A one-dimensional cluster A₃BC with contact forces

The real line holds three bosons A of mass 1, one particle B of mass 1 and a fixed centre C. H = Σpᵢ²/2mᵢ + Σgᵢⱼδ(xᵢ − xⱼ) over ten pairs (ħ = 1), where g(AA) = 1, g(AB) = −1, g(AC) = −2 and g(BC) = −3. Is A₃BC stable, and where is the bottom E of its spectrum?

Decimal bounds, including those on the margin of stability, are rounded outwards (lower ones down, upper ones up). Percentages come from the printed bounds.

A pair of reduced mass μ has the cusp exp(−κ|x|), with κ = −μg: κ(AA) = −1 × 1/2 = −1/2, κ(AB) = 1 × 1/2 = 1/2, κ(AC) = 2 × 1 = 2 and κ(BC) = 3 × 1 = 3. So AB is bound at −½ × 1/2 × 1 = −1/4, AC is bound at −½ × 2 × 2 = −2 and BC is bound at −½ × 3 × 3 = −9/2.

Share each particle's kinetic energy equally among its attractive pairs (two for A, four for B), which then have reduced masses μ(AB) = 4/3, μ(AC) = 2 and μ(BC) = 4. Dropping the AA repulsion leaves E ≥ −Σμg²/2 = −32.

Barta: E is at least the least Hψ/ψ of any positive ψ. The product ψ of the ten cusps cancels every δ, and decays in each gap at the rate a = Σκ of the pairs spanning it. With vᵢ = −∂ᵢ ln ψ/mᵢ, the ten orderings up to reflection have
ordering | a | v | Hψ/ψ = −Σ½mv² | probability
AAABC | 3/2, 4, 15/2, 9 | −3/2, −5/2, −7/2, −3/2, 0 | −23/2 | 13/412
AAACB | 3/2, 4, 15/2, 9/2 | −3/2, −5/2, −7/2, 0, 9/2 | −41/2 | 13/206
AABAC | 3/2, 4, 13/2, 9 | −3/2, −5/2, −5/2, −5/2, 0 | −21/2 | 15/412
AABCA | 3/2, 4, 13/2, 3/2 | −3/2, −5/2, −5/2, 0, 3/2 | −17/2 | 45/206
AACAB | 3/2, 4, 5, 9/2 | −3/2, −5/2, 0, 1/2, 9/2 | −29/2 | 39/412
AACBA | 3/2, 4, 5, 3/2 | −3/2, −5/2, 0, 7/2, 3/2 | −23/2 | 117/412
ABAAC | 3/2, 5, 13/2, 9 | −3/2, −7/2, −3/2, −5/2, 0 | −23/2 | 3/103
ABACA | 3/2, 5, 13/2, 3/2 | −3/2, −7/2, −3/2, 0, 3/2 | −19/2 | 18/103
ACAAB | 3/2, 13/2, 5, 9/2 | −3/2, 0, 3/2, 1/2, 9/2 | −25/2 | 6/103
BAAAC | 9/2, 5, 13/2, 9 | −9/2, −1/2, −3/2, −5/2, 0 | −29/2 | 1/103
The least value, in AAACB, proves E ≥ −41/2 = −20.5000. The probabilities go as 1/Πa, and averaging gives E ≤ −1174/103 ≤ −11.3980.

The v need not be a gradient. Squaring ∂ᵢ + mᵢvᵢ proves E ≥ −max Σ½mv² whenever the separation speeds of two neighbours, before and after their exchange, add up to at least −2g: −2 for AA, 2 for AB, 4 for AC and 6 for BC. The centre C keeps v = 0. The optimum rounds to this, with v reversed and negated in mirror images.
ordering | v | Σ½mv²
AAABC | −1.21, −2.21, −3.21, −2.65, 0 | 11.8374
AAACB | −0.86, −1.86, −2.86, 0, 3.35 | 11.80065
AABAC | −1.62, −2.62, −3.29, −1.85, 0 | 11.8677
AABCA | −1.76, −2.76, −2.9, 0, 2.15 | 11.87385
AACAB | −1.24, −2.24, 0, 1.14, 3.97 | 11.80785
AACBA | −1.55, −2.55, 0, 3.1, 2.27 | 11.83395
ABAAC | −2.04, −3.74, −1.07, −2.07, 0 | 11.7895
ABACA | −2.19, −3.59, −1.45, 0, 1.93 | 11.7558
ACAAB | −1.66, 0, 1.76, 0.76, 4.16 | 11.8682
BAAAC | −4.04, −0.34, −1.34, −2.34, 0 | 11.8542
In AACBA, for instance, AA has 2 × (−1) = −2, AC has 2.55 + 1.45 = 4 with ACABA, CB has 3.1 + 2.9 = 6 with AABCA and BA has −0.83 + 2.83 = 2 with AACAB. Hence E ≥ −11.87385.

For an upper bound, let the rate in a gap depend freely on the two groups that it separates: a = 1.8 for A–A₂BC, 4 for B–A₃C, 9.1 for C–A₃B, 4.2 for A₂–ABC, 5.1 for AB–A₂C, 6.9 for AC–A₂B and 7 for BC–A₃.
ordering | probability | v | Σ½mv² | contacts Σga
AAABC | 0.0373 | −1.8, −2.4, −2.8, −2.1, 0 | 10.63 | 1.8 + 4.2 − 7 − 27.3 = −28.3
AAACB | 0.0848 | −1.8, −2.4, −2.8, 0, 4 | 16.42 | 1.8 + 4.2 − 14 − 12 = −20
AABAC | 0.0378 | −1.8, −2.4, −2.7, −2.2, 0 | 10.57 | 1.8 − 4.2 − 6.9 − 18.2 = −27.5
AABCA | 0.1913 | −1.8, −2.4, −2.7, 0, 1.8 | 9.765 | 1.8 − 4.2 − 20.7 − 3.6 = −26.7
AACAB | 0.1164 | −1.8, −2.4, 0, 1.1, 4 | 13.11 | 1.8 − 8.4 − 10.2 − 4 = −20.8
AACBA | 0.2588 | −1.8, −2.4, 0, 3.3, 1.8 | 11.57 | 1.8 − 8.4 − 15.3 − 1.8 = −23.7
ABAAC | 0.0312 | −1.8, −3.3, −1.8, −2.2, 0 | 11.11 | −1.8 − 5.1 + 6.9 − 18.2 = −18.2
ABACA | 0.1575 | −1.8, −3.3, −1.8, 0, 1.8 | 10.31 | −1.8 − 5.1 − 13.8 − 3.6 = −24.3
ACAAB | 0.0709 | −1.8, 0, 1.8, 1.1, 4 | 11.85 | −3.6 − 13.8 + 5.1 − 4 = −16.3
BAAAC | 0.0140 | −4, −1.1, −1.8, −2.2, 0 | 12.65 | −4 + 5.1 + 6.9 − 18.2 = −10.2
The unrounded entries give E ≤ −11.5856, and sums of 3, 8 and 24 such functions, with identical particles told apart and then symmetrized, give −11.6385, −11.6599 and −11.6682 (3.1 s).

Against E ≤ −11.6682, relative gaps are 174% for shared kinetic energy, 76% for Barta and 1.3% for the unrounded v, whose bound is −11.8257 (30 ms). Dropping the AA repulsion lowers that to −14.813. Uncertified, the optimum's multipliers (and the trial state) give probability 0.237 (0.252) to AACBA, 0.172 (0.186) to AABCA and 0.133 (0.151) to ABACA, the trial state's three likeliest orderings, while ⟨δ⟩ is 0.75 (0.81) for AA, 1.42 (1.37) for AB, 1.92 (1.93) for AC and 3.38 (3.36) for BC.

The same bound on the fragments gives thresholds of at least −10.2761 for A + A₂BC, at least −7.9006 for A₂ + ABC, −9/2 for BC + A₃, at least −3.8248 for B + A₃C, at least −3.4388 for AB + A₂C, at least −2.4445 for AC + A₂B and at least −0.5736 for C + A₃B. So A₃BC is stable, by at least 1.3921, or about 12% of |E|.